Ground state of 16 particles with the inverse-cube repulsion 1/r³ in a 2D quartic trap

16 identical classical particles move in 2 dimensions, each with the energy U = ρ⁴/4 at distance ρ from the centre. Each of the 120 pairs adds v = 1/r³, with r the straight-line distance. Enclose the lowest energy E₀ over all configurations.

Bounds, including the cost of any other n, are rounded outwards (lower ones down, upper ones up). Gaps come from the printed bounds, and shares of the gap are rounded so that they add up.

The tangent in r² at r = 1.94 gives v ≥ 0.3424 − 0.054587r² (rounded outwards). As Σ_pairs r² ≤ 16 Σρ², each particle is left with U − 0.873392ρ² ≥ −0.76282, and E₀ ≥ 28.8. A regular 16-gon at ρ = 1.8 has the distances 0.702, 1.378, 2, 2.546, 2.993, 3.326, 3.531, 3.6. Unrounded, they give v = 2.89, 0.382, 0.125, 0.0606, 0.0373, 0.0272, 0.0227, 0.0214, with U = 2.6244, so E₀ ≤ 98.9.

The best of 600 numerical descents (one mirror line), with its particles grouped by ρ, and with distances and energies from the unrounded positions:
particles | ρ | azimuths φ (°) | nearest r | ΣU | Σv within
5 | 0.81 to 0.83 | 35 107 180 253 325 | 0.96 to 0.97 | 0.5638 | 6.9156
11 | 1.71 to 1.84 | 0 33 66 98 131 163 197 229 262 294 327 | 0.98 to 1.01 | 27.3222 | 13.6173
Pairs between rows add 16.6485. The total, verified and rounded up, gives E₀ ≤ 65.068.

Let K(x, x′) = Σ_m K_m(ρ, ρ′) cos m(φ − φ′). If each K_m is a positive semidefinite form in a few functions of ρ, then Σ_ij K, with i = j included, is a sum of squares. Subtracting it and sharing the one-body terms among the pairs gives E₀ ≥ 120 min [v − 2K(x, x′) + W(x) + W(x′)] with W = [U − K(x, x)]/15. With functions adapted to the trial configuration above, a semidefinite program picks K at sampled positions, and the minimum is then bounded rigorously on small cells, and far out by the growth of U. Its dual, the relaxed optimum, is a pair distribution that no configuration need have. The table gives its (uncertified) particle count and mean ρ in zones cut midway between the rows above. Gaps are relative to 16a|v′(a)| = 51.2, with a = 0.979 the median nearest distance.
functions for m = 0, 1, … | relaxed optimum | lower bound | gap | seconds
3 2 1 1 | 5.68 at 0.94, 10.32 at 1.61 | 48.0 | 33% | 6.9
4 2 2 2 1 1 | 3.27 at 0.58, 12.73 at 1.61 | 55.07 | 20% | 5.8
5 4 3 3 2 2 1 1 1 | 4.84 at 0.79, 11.16 at 1.74 | 63.32 | 3.4% | 6.6
7 5 5 4 4 4 3 3 2 2 1 1 1 | 5.28 at 0.82, 10.72 at 1.78 | 64.908 | 0.31% | 8.6
9 7 7 6 6 5 5 5 4 4 3 3 3 2 2 2 1 1 1 | 5.03 at 0.82, 10.97 at 1.77 | 64.985 | 0.16% | 20

A harmonic costs nothing on a thin ring where its own sum vanishes. On the trial's largest row, the unrounded angles give Σ_ij cos m(φ − φ′) = 0.0005, 1×10⁻⁶, 7×10⁻⁸, 3×10⁻⁵, 0.01, 0.02, 3×10⁻⁵, 1×10⁻⁶, 5×10⁻⁵, 0.05, 120.76, 0.07, 9×10⁻⁶, 2×10⁻⁷ for m = 1 to 14. Of the best kernel's gap of 0.083 (with shares from unrounded values), 12% is the trial's Σ_ij K, led by m = 5 (4%), m = 6 (4%) and m = 1 (3%). Passing from sampled positions to whole cells loses 68%, and the rest is pairs above the minimum.

The number n of particles with ρ < 1.25 is 5 in the trial and 5.03 in the best kernel's relaxed optimum. Once n is fixed, pairs with two, one or no particles there can have separate minima. For n = 5 a new kernel gives 10 × 0.51697 + 55 × 0.539914 + 55 × 0.547888 ≥ 64.998. One more kernel is made for n = 0 to 4 together and one for n = 6 to 16 together (65 s in all), and each n takes the best bound from any kernel, the earlier ones included:
n | E, at least
0 to 2 | 66.301
3 | 65.878
4 | 65.408
5 | 64.998
6 | 65.227
7 | 65.558
8 to 16 | 65.886
Every ground state thus has n = 5, and any other n costs at least 0.15 more. In all, 64.998 ≤ E₀ ≤ 65.068, a gap of 0.14% against the tangent's 71%.